Three quarks of masses 3/2, 2 and 8 with a Coulomb strength of 0.6

In the 3D continuum (ħ = 1), with no exchange symmetry imposed, H = p₁²/3 + p₂²/4 + p₃²/16 + Σ (rᵢⱼ − 0.6/rᵢⱼ). Bound the lowest energy E at zero total momentum.

Final and intermediate bounds are rounded outwards (lower ones down, upper ones up), with their coefficients rounded in the safe direction. Gaps come from the printed numbers.

1. Sharing the kinetic energy. Each of these momenta is conjugate to its pair's separation, and is squared using p₁ + p₂ + p₃ = 0:
k₁₂ = 0.56p₁ − 0.44p₂, k₁₂² = 0.56p₁² + 0.44p₂² − 0.2464p₃²
k₁₃ = 3p₁/4 − p₃/4, k₁₃² = 3p₁²/4 − 3p₂²/16 + p₃²/4
k₂₃ = 2p₂/3 − p₃/3, k₂₃² = −2p₁²/9 + 2p₂²/3 + p₃²/3
The kinetic energy is at least 0.33k₁₂² + 0.266k₁₃² + 0.231k₂₃², term by term:
p₁²: 0.56·0.33 + (3/4)·0.266 − (2/9)·0.231 ≤ 1/3
p₂²: 0.44·0.33 − (3/16)·0.266 + (2/3)·0.231 ≤ 1/4
p₃²: −0.2464·0.33 + (1/4)·0.266 + (1/3)·0.231 ≤ 1/16

2. The pairs. H is at least the sum of three pair Hamiltonians, each its ak² plus its potential. If φu > 0 and Q = r(h − ε)(φu)/φ ≥ 0, then h ≥ ε, by Barta's inequality. The polynomial u is the series solution of Q = 0, cut off and rounded down.
As 0.33 ≥ 1/3.04, pair 12 is at least h/3.04, with h = −∇² − 1.824/r + 3.04r.
ε = 2.26, φ = exp(−3.2r): Q = −ru″ − (2 − 6.4r)u′ + (4.576 − 12.5r + 3.04r²)u.
Then u = 1 + 2.288r + 2.102r² + 0.9136r³ gives Q ≥ 0.001088r + 0.001152r² + 2.4022r³ − 5.0300r⁴ + 2.7773r⁵ ≥ 0, as 5.0300² ≤ 4·2.4022·2.7773.
As 0.266 ≥ 1/3.76, pair 13 is at least h/3.76, with h = −∇² − 2.256/r + 3.76r.
ε = 2.00, φ = exp(−3r): Q = −ru″ − (2 − 6r)u′ + (3.744 − 11r + 3.76r²)u.
Then u = 1 + 1.872r + 1.206r² gives Q ≥ 0.004768r + 2.1552r² − 6.2273r³ + 4.5345r⁴ ≥ 0, as 6.2273² ≤ 4·2.1552·4.5345.
As 0.231 ≥ 1/4.33, pair 23 is at least h/4.33, with h = −∇² − 2.598/r + 4.33r.
ε = 1.74, φ = exp(−3.2r): Q = −ru″ − (2 − 6.4r)u′ + (3.802 − 11.98r + 4.33r²)u.
Then u = 1 + 1.901r + 1.235r² gives Q ≥ 0.004002r + 2.0594r² − 6.5640r³ + 5.3475r⁴ ≥ 0, as 6.5640² ≤ 4·2.0594·5.3475.
So E ≥ 2.26/3.04 + 2.00/3.76 + 1.74/4.33 ≥ 1.677.

3. A Gaussian. Take ψ = exp(−(2r₁₂² + 4r₁₃² + 5r₂₃²)/2), and read its coefficients as conductances, with Laplacian
L = [6, −2, −4; −2, 7, −5; −4, −5, 9].
With node 3 grounded, its inverse is [7, 2; 2, 6]/38.
The resistances Rᵢⱼ are 9 (12), 7 (13) and 6 (23), over 38. Each component of rᵢⱼ has the variance Rᵢⱼ/2, so ⟨r⟩ = 2√(R/π) and ⟨1/r⟩ = 2/√(πR), while ⟨pᵢ²⟩ = 3Lᵢᵢ/2. The kinetic energy is (3/4)(6/(3/2) + 7/2 + 9/8) = 207/32, Σ⟨1/r⟩ = 2√(38/π)·(1/√9 + 1/√7 + 1/√6) ≥ 7.7873, and Σ⟨r⟩ = 2(√9 + √7 + √6)/√(38π) ≤ 1.4819.

4. The upper bound. Stretching that state by t gives ⟨H⟩ ≤ 207/(32t²) + 1.4819t − 4.6723/t. At t = 1.56, E ≤ 1.975.

Result: 1.677 ≤ E ≤ 1.975. The gap is 11.2% of the trial state's kinetic energy, (207/32)/1.56² ≈ 2.66. Exact pair levels, which guided each ε, would give 1.785, and a basis of Gaussians gives 1.848 (both uncertified).

Second case. With no exchange symmetry imposed, H = p₁²/3 + p₂²/4 + p₃²/16 + Σ (rᵢⱼ − 1/rᵢⱼ).

1. Sharing the kinetic energy.
k₁₂ = 0.57p₁ − 0.43p₂, k₁₂² = 0.57p₁² + 0.43p₂² − 0.2451p₃²
k₁₃ = 3p₁/4 − p₃/4, k₁₃² = 3p₁²/4 − 3p₂²/16 + p₃²/4
k₂₃ = 2p₂/3 − p₃/3, k₂₃² = −2p₁²/9 + 2p₂²/3 + p₃²/3
The kinetic energy is at least 0.331k₁₂² + 0.262k₁₃² + 0.234k₂₃², term by term:
p₁²: 0.57·0.331 + (3/4)·0.262 − (2/9)·0.234 ≤ 1/3
p₂²: 0.43·0.331 − (3/16)·0.262 + (2/3)·0.234 ≤ 1/4
p₃²: −0.2451·0.331 + (1/4)·0.262 + (1/3)·0.234 ≤ 1/16

2. The pairs.
As 0.331 ≥ 1/3.03, pair 12 is at least h/3.03, with h = −∇² − 3.03/r + 3.03r.
ε = 0.03, φ = exp(−3.1r): Q = −ru″ − (2 − 6.2r)u′ + (3.17 − 9.64r + 3.03r²)u.
Then u = 1 + 1.58r + 0.860r² gives Q ≥ 0.01 + 0.0046r + 1.189r² − 3.503r³ + 2.605r⁴ ≥ 0, as 3.503² ≤ 4·1.189·2.605.
As 0.262 ≥ 1/3.82, pair 13 is at least h/3.82, with h = −∇² − 3.82/r + 3.82r.
ε = −1.18, φ = exp(−3.6r): Q = −ru″ − (2 − 7.2r)u′ + (3.38 − 11.78r + 3.82r²)u.
Then u = 1 + 1.69r + 1.016r² gives Q ≥ 0.0042r + 1.9762r² − 5.5127r³ + 3.8811r⁴ ≥ 0, as 5.5127² ≤ 4·1.9762·3.8811.
As 0.234 ≥ 1/4.28, pair 23 is at least h/4.28, with h = −∇² − 4.28/r + 4.28r.
ε = −2.06, φ = exp(−3.8r): Q = −ru″ − (2 − 7.6r)u′ + (3.32 − 12.38r + 4.28r²)u.
Then u = 1 + 1.66r + 0.957r² gives Q ≥ 0.0052r + 1.452r² − 4.743r³ + 4.095r⁴ ≥ 0, as 4.743² ≤ 4·1.452·4.095.
So E ≥ 0.03/3.03 − 1.18/3.82 − 2.06/4.28 ≥ −0.781.

3. A Gaussian. As in the last case.

4. The upper bound. Stretching that state by t gives ⟨H⟩ ≤ 207/(32t²) + 1.4819t − 7.7873/t. At t = 1.27, E ≤ −0.239.

Result: −0.781 ≤ E ≤ −0.239. The gap is 13.5% of the trial state's kinetic energy, (207/32)/1.27² ≈ 4.01. Exact pair levels would give −0.696, and a basis of Gaussians gives −0.549 (both uncertified).